Stability against breakup of a biexciton with hole mass 1.25 and electron mass 1 in a plane

Four point charges move in a continuous plane, with H = Σ pᵢ²/2mᵢ + Σᵢ<ⱼ qᵢqⱼ/rᵢⱼ and ħ = 1. Particles 1 to 4 have charges +1, +1, −1, −1 and masses 1.25, 1.25, 1, 1. E is the bottom of the spectrum, at zero total momentum, with identical particles symmetric in space. Labels such as 13 name groups of particles. Is there a bound state, and by how much?

All bounds are rounded outwards (lower ones down, upper ones up), with T and the required −V rounded up. Percentages come from the printed numbers and, except the first trial function's, are rounded down.

By the HVZ theorem the continuum starts at the lowest breakup into two fragments. A trial energy proves binding only against lower bounds on those. A fragment with no attraction counts as 0, and a pair with attraction −g/r and ν = 1/mᵢ + 1/mⱼ has −2g²/ν. Triples are bounded below by a verified local energy (Barta) or by their pairs. Upper bounds come from Gaussians or from their own breakups. Rounded outwards:
13, 14, 23, 24: g = 1, ν = 1.8, energy [−1.11112, −1.11111]
123, 124: [−1.26116, −1.25094], at least 12% below its pair 13
134, 234: [−1.25356, −1.24265], at least 11% below its pair 13

The breakups, up to symmetry, are:
fragments | their charges | energy
13 + 24 | 0, 0 | [−2.22224, −2.22222]
123 + 4 | +1, −1 | [−1.26116, −1.25094]
134 + 2 | −1, +1 | [−1.25356, −1.24265]
12 + 34 | +2, −2 | 0
The lowest is 13 + 24.

A first trial function is exp(−Σ aᵢⱼrᵢⱼ²), with a₁₃ = a₁₄ = a₂₃ = a₂₄ = 0.21 and the rest zero. Its kinetic energy is Σaν ≈ (4 × 0.21 × 1.8) ≈ 1.512. Each ⟨1/r⟩ is √(2π/Ω), where Ω is the pair's resistance in a network of conductances aᵢⱼ: Ω₁₂ = 4.762, Ω₁₃ = Ω₁₄ = Ω₂₃ = Ω₂₄ = 3.571, Ω₃₄ = 4.762. The potential energy is 1.149 − 4 × 1.326 + 1.149 ≈ −3.006. The total, about −1.494, is 33% short of −2.22224.

Sums of such Gaussians, symmetrized and with every aᵢⱼ locally optimized as a random search adds terms, under a growing cap on their widths, give in ball arithmetic the upper bounds U. Margins are relative, and rounded down.
Gaussians | U | margin below −2.22224 | seconds
1 | −2.011 | −9.51% | 0.05
3 | −2.306 | 3.76% | 0.1
8 | −2.410 | 8.44% | 0.5
20 | −2.43414 | 9.53% | 1.5
60 | −2.43800 | 9.70% | 4.1
200 | −2.43821 | 9.71% | 17

U first passes −2.22224 with three Gaussians. The system is bound, by at least 0.215. A separate splitting of H into triples gives E ≥ −2.8521, so the binding energy is at most 0.630.

In the last trial state (⟨1/r⟩ is rounded so as to raise the energy, and ⟨r⟩ is uncertified):
pairs | qᵢqⱼ | ⟨1/r⟩ | ⟨r⟩ | ⟨r⟩ of the pair alone
12 | +1 | 0.95895 | 1.60 | –
13, 14, 23, 24 | −1 | 1.6970 | 1.24 | 0.900
34 | +1 | 0.95291 | 1.64 | –
Its potential energy is thus V ≤ −4.8761, and its kinetic energy is found to be T ≤ 0.68665/m₁ + 0.68665/m₂ + 0.66980/m₃ + 0.66980/m₄. For other masses the same state, best dilated, gives E ≤ −V²/(4T). That proves binding if it's below each breakup whose fragments don't have opposite charges, since a 1/r tail binds any that do. For example:
change | T | E ≤ | those breakups ≥ | verdict
m₁ × 0.8 | 2.5756 | −2.3078 | −2.1112 (13 + 24) | bound
m₁ × 1.25 | 2.3284 | −2.5528 | −2.3307 (13 + 24) | bound
m₃ × 0.8 | 2.6057 | −2.2811 | −2.0868 (13 + 24) | bound
m₃ × 1.25 | 2.3043 | −2.5795 | −2.3612 (13 + 24) | bound
m₁ and m₂ × 0.8 | 2.7129 | −2.1910 | −2.0000 (13 + 24) | bound
m₁ and m₂ × 1.25 | 2.2186 | −2.6792 | −2.4391 (13 + 24) | bound
m₃ and m₄ × 0.8 | 2.7732 | −2.1434 | −1.9513 (13 + 24) | bound
m₃ and m₄ × 1.25 | 2.1704 | −2.7387 | −2.5000 (13 + 24) | bound
At the original masses it's enough that −V ≥ 4.6556 > √(4 × 2.4383 × 2.22224). The repulsions add up to at most 1.912 and can only raise thresholds, so they could all be 11% stronger.